Temple's inequality by Wick ordering in three dimensions

(a) A particle in three dimensions has H = −∇² + V with V = x⁴/5 + x²y²/10 + y²z²/10 + z⁴ + 4x² + xz/4 + y² + z² (ħ²/2m = 1). E₀ is its lowest energy. Enclose E₀ from the mean and variance of H in a Gaussian.
(b) As in (a), with V = x⁴/5 + x²y²/5 + y²z²/10 + z⁴ + 4x² + xz/4 + y² + z².
(c) As in (a), with V = x⁴/5 + x²y²/2 + y²z²/10 + z⁴ + 4x² + xz/4 + y² + z².

Bounds are rounded outwards (lower ones down, upper ones up), and energy variances are rounded up. Gaps and percentages come from the rounded numbers as printed.

(a) The ground state is unchanged by every reversal of coordinates that keeps V; let E₁ be the next such level. With V₀ = 4x² + y² + z²,
  V − V₀ = (1/5)(x² − 5z²/4)² + 11z⁴/16 + x²y²/10 + (1/2)(xz + 1/4)² + y²z²/10 − 1/32
V₀'s first such excited state is the one that grows as y² times its Gaussian, at 2 + 1 + 1 + 2 + 2 = 8, so E₁ ≥ 8 − 1/32 > 79/10 = ρ. If E₁ ≥ ρ, then (H − E₀)(H − ρ) ≥ 0, so a state of mean energy η < ρ and variance σ² gives Temple's bounds η − σ²/(ρ − η) ≤ E₀ ≤ η.

If a Gaussian φ² gives x the variance α, the Wick powers :x²: = x² − α, :x³: = x³ − 3αx and :x⁴: = x⁴ − 6αx² + 3α² are orthogonal, with ⟨(:xⁿ:)²⟩ = n!αⁿ. Mixed powers are their products. In them, the constant term of Hφ/φ is η and the rest gives σ².

Take φ = e^(−x² − y²/2 − z²), with variances (1/4, 1/2, 1/4). Then
  Hφ/φ = x⁴/5 + x²y²/10 + y²z²/10 + z⁴ + xz/4 − 3z² + 5
    = (1/5):x⁴: + (1/10):x²y²: + (1/10):y²z²: + :z⁴: + (7/20):x²: + (1/4):xz: + (1/20):y²: − (29/20):z²: + 9/2
  σ² = (1/5)²(3/32) + (1/10)²(1/16) + (1/10)²(1/16) + (3/32) + (7/20)²(1/8) + (1/4)²(1/16) + (1/20)²(1/2) + (29/20)²(1/8) ≤ 0.383
with 69% of that from :z²:. So η = 9/2 and E₀ ≥ 9/2 − 0.383/(79/10 − 9/2) = 14917/3400 > 4.387.

Take φ = e^(−x² − y²/2 − 7z²/8), with variances (1/4, 1/2, 2/7). Then
  Hφ/φ = x⁴/5 + x²y²/10 + y²z²/10 + z⁴ + xz/4 − 33z²/16 + 19/4
    = (1/5):x⁴: + (1/10):x²y²: + (1/10):y²z²: + :z⁴: + (7/20):x²: + (1/4):xz: + (3/56):y²: − (167/560):z²: + 8761/1960
  σ² = (1/5)²(3/32) + (1/10)²(1/16) + (1/10)²(4/49) + (384/2401) + (7/20)²(1/8) + (1/4)²(1/14) + (3/56)²(1/2) + (167/560)²(8/49) ≤ 0.201
with 80% of that from :z⁴:. So η = 8761/1960 and E₀ ≥ 8761/1960 − 0.201/(79/10 − 8761/1960) > 4.411.

So 4.411 ≤ E₀ ≤ 4.470, a gap of 1.3% of the zero-point energy. Numerically (uncertified) E₀ ≈ 4.4545. On the same scale the lower bounds 4.387 and 4.411 miss it by 1.5% and 0.98%, and the upper bounds 4.500 and 4.470 by 1.0% and 0.35%.

(b) With V₀ = 4x² + y² + z²,
  V − V₀ = (1/5)(x² − 5z²/4)² + 11z⁴/16 + x²y²/5 + (1/2)(xz + 1/4)² + y²z²/10 − 1/32
V₀'s first such excited state is the one that grows as y² times its Gaussian, at 2 + 1 + 1 + 2 + 2 = 8, so E₁ ≥ 8 − 1/32 > 79/10 = ρ.

Take φ = e^(−x² − y²/2 − z²), with variances (1/4, 1/2, 1/4). Then
  Hφ/φ = x⁴/5 + x²y²/5 + y²z²/10 + z⁴ + xz/4 − 3z² + 5
    = (1/5):x⁴: + (1/5):x²y²: + (1/10):y²z²: + :z⁴: + (2/5):x²: + (1/4):xz: + (3/40):y²: − (29/20):z²: + 361/80
  σ² = (1/5)²(3/32) + (1/5)²(1/16) + (1/10)²(1/16) + (3/32) + (2/5)²(1/8) + (1/4)²(1/16) + (3/40)²(1/2) + (29/20)²(1/8) ≤ 0.391
with 67% of that from :z²:. So η = 361/80 and E₀ ≥ 361/80 − 0.391/(79/10 − 361/80) > 4.397.

Take φ = e^(−x² − y²/2 − 9z²/10), with variances (1/4, 1/2, 5/18). Then
  Hφ/φ = x⁴/5 + x²y²/5 + y²z²/10 + z⁴ + xz/4 − 56z²/25 + 24/5
    = (1/5):x⁴: + (1/5):x²y²: + (1/10):y²z²: + :z⁴: + (2/5):x²: + (1/4):xz: + (7/90):y²: − (157/300):z²: + 9689/2160
  σ² = (1/5)²(3/32) + (1/5)²(1/16) + (1/10)²(25/324) + (625/4374) + (2/5)²(1/8) + (1/4)²(5/72) + (7/90)²(1/2) + (157/300)²(25/162) ≤ 0.22
with 65% of that from :z⁴:. So η = 9689/2160 and E₀ ≥ 9689/2160 − 0.22/(79/10 − 9689/2160) > 4.421.

So 4.421 ≤ E₀ ≤ 4.486, a gap of 1.5% of the zero-point energy. Numerically (uncertified) E₀ ≈ 4.4660. On the same scale the lower bounds 4.397 and 4.421 miss it by 1.5% and 1.0%, and the upper bounds 4.513 and 4.486 by 1.1% and 0.45%.

(c) With V₀ = 4x² + y² + z²,
  V − V₀ = (1/5)(x² − 5z²/4)² + 11z⁴/16 + x²y²/2 + (1/2)(xz + 1/4)² + y²z²/10 − 1/32
V₀'s first such excited state is the one that grows as y² times its Gaussian, at 2 + 1 + 1 + 2 + 2 = 8, so E₁ ≥ 8 − 1/32 > 79/10 = ρ.

Take φ = e^(−x² − y²/2 − z²), with variances (1/4, 1/2, 1/4). Then
  Hφ/φ = x⁴/5 + x²y²/2 + y²z²/10 + z⁴ + xz/4 − 3z² + 5
    = (1/5):x⁴: + (1/2):x²y²: + (1/10):y²z²: + :z⁴: + (11/20):x²: + (1/4):xz: + (3/20):y²: − (29/20):z²: + 91/20
  σ² = (1/5)²(3/32) + (1/2)²(1/16) + (1/10)²(1/16) + (3/32) + (11/20)²(1/8) + (1/4)²(1/16) + (3/20)²(1/2) + (29/20)²(1/8) ≤ 0.43
with 61% of that from :z²:. So η = 91/20 and E₀ ≥ 91/20 − 0.43/(79/10 − 91/20) = 1185/268 > 4.421.

Take φ = e^(−11x²/10 − y²/2 − 9z²/10), with variances (5/22, 1/2, 5/18). Then
  Hφ/φ = x⁴/5 + x²y²/2 + y²z²/10 + z⁴ − 21x²/25 + xz/4 − 56z²/25 + 5
    = (1/5):x⁴: + (1/2):x²y²: + (1/10):y²z²: + :z⁴: − (349/1100):x²: + (1/4):xz: + (14/99):y²: − (157/300):z²: + 14767/3267
  σ² = (1/5)²(1875/29282) + (1/2)²(25/484) + (1/10)²(25/324) + (625/4374) + (349/1100)²(25/242) + (1/4)²(25/396) + (14/99)²(1/2) + (157/300)²(25/162) ≤ 0.226
with 63% of that from :z⁴:. So η = 14767/3267 and E₀ ≥ 14767/3267 − 0.226/(79/10 − 14767/3267) > 4.453.

So 4.453 ≤ E₀ ≤ 4.521, a gap of 1.5% of the zero-point energy. Numerically (uncertified) E₀ ≈ 4.4991. On the same scale the lower bounds 4.421 and 4.453 miss it by 1.7% and 1.0%, and the upper bounds 4.550 and 4.521 by 1.1% and 0.49%.